Onsager's bound for 250 line charges in a round harmonic trap

250 classical line charges (or point vortices) move in a plane, each of charge q = 1. A pair at distance r has the energy −qq′ ln r, and the trap gives each particle ρ²/2, where ρ is its distance from the centre. Enclose the lowest energy E₀.

Bounds are rounded outwards (lower ones down, upper ones up). Gaps come from the printed bounds.

Onsager's idea is to smear each charge over a disc of radius a. By Newton's theorem that can only lower the repulsions, and it adds the self-energy q²(1/8 − ½ ln a). The result is a charged fluid, whose energy is convex in its density, so it can't lie below the fluid's equilibrium.

The fluid. A layer that encloses the charge y balances at ρ² = y, and adds (y/2)(1 − ln y) per unit charge, whose integral is y²(3/8 − ¼ ln y). Here y runs from 0 to 250, so ρ runs from 0 to 15.8114 and the energy is −62835.327.

Smearing also raises a particle's trap energy by (1/4)qa². The two costs are least at a² = q, when the disc has the fluid's density, and then total q²(3/8 − ½ ln a). So a = 1, and with the unrounded a each particle costs 0.375. Subtracting 93.750 gives E₀ ≥ −62929.077.

The best of 93 numerical descents gives −62929.077 ≤ E₀ ≤ −62928.343. Its particles lie at these ρ:
fluid | crystal | 2a | median distance to the nearest particle
0.00–15.81 | 250 at 0.06–15.10 | 2.00 | 1.83

Overlapping discs account for 13.0% of the gap (uncertified, from unrounded values): 608 pairs within 2.00, the closest at 1.69. The rest is the smeared crystal's energy above the fluid's. Relative to Σq² = 250, the gap is 0.29%. Other shapes, each at its best size, do no better:
smearing | lower bound | gap
hollow rings | −62941.2 | 5.1%
Gaussian clouds | −62933.91 | 2.2%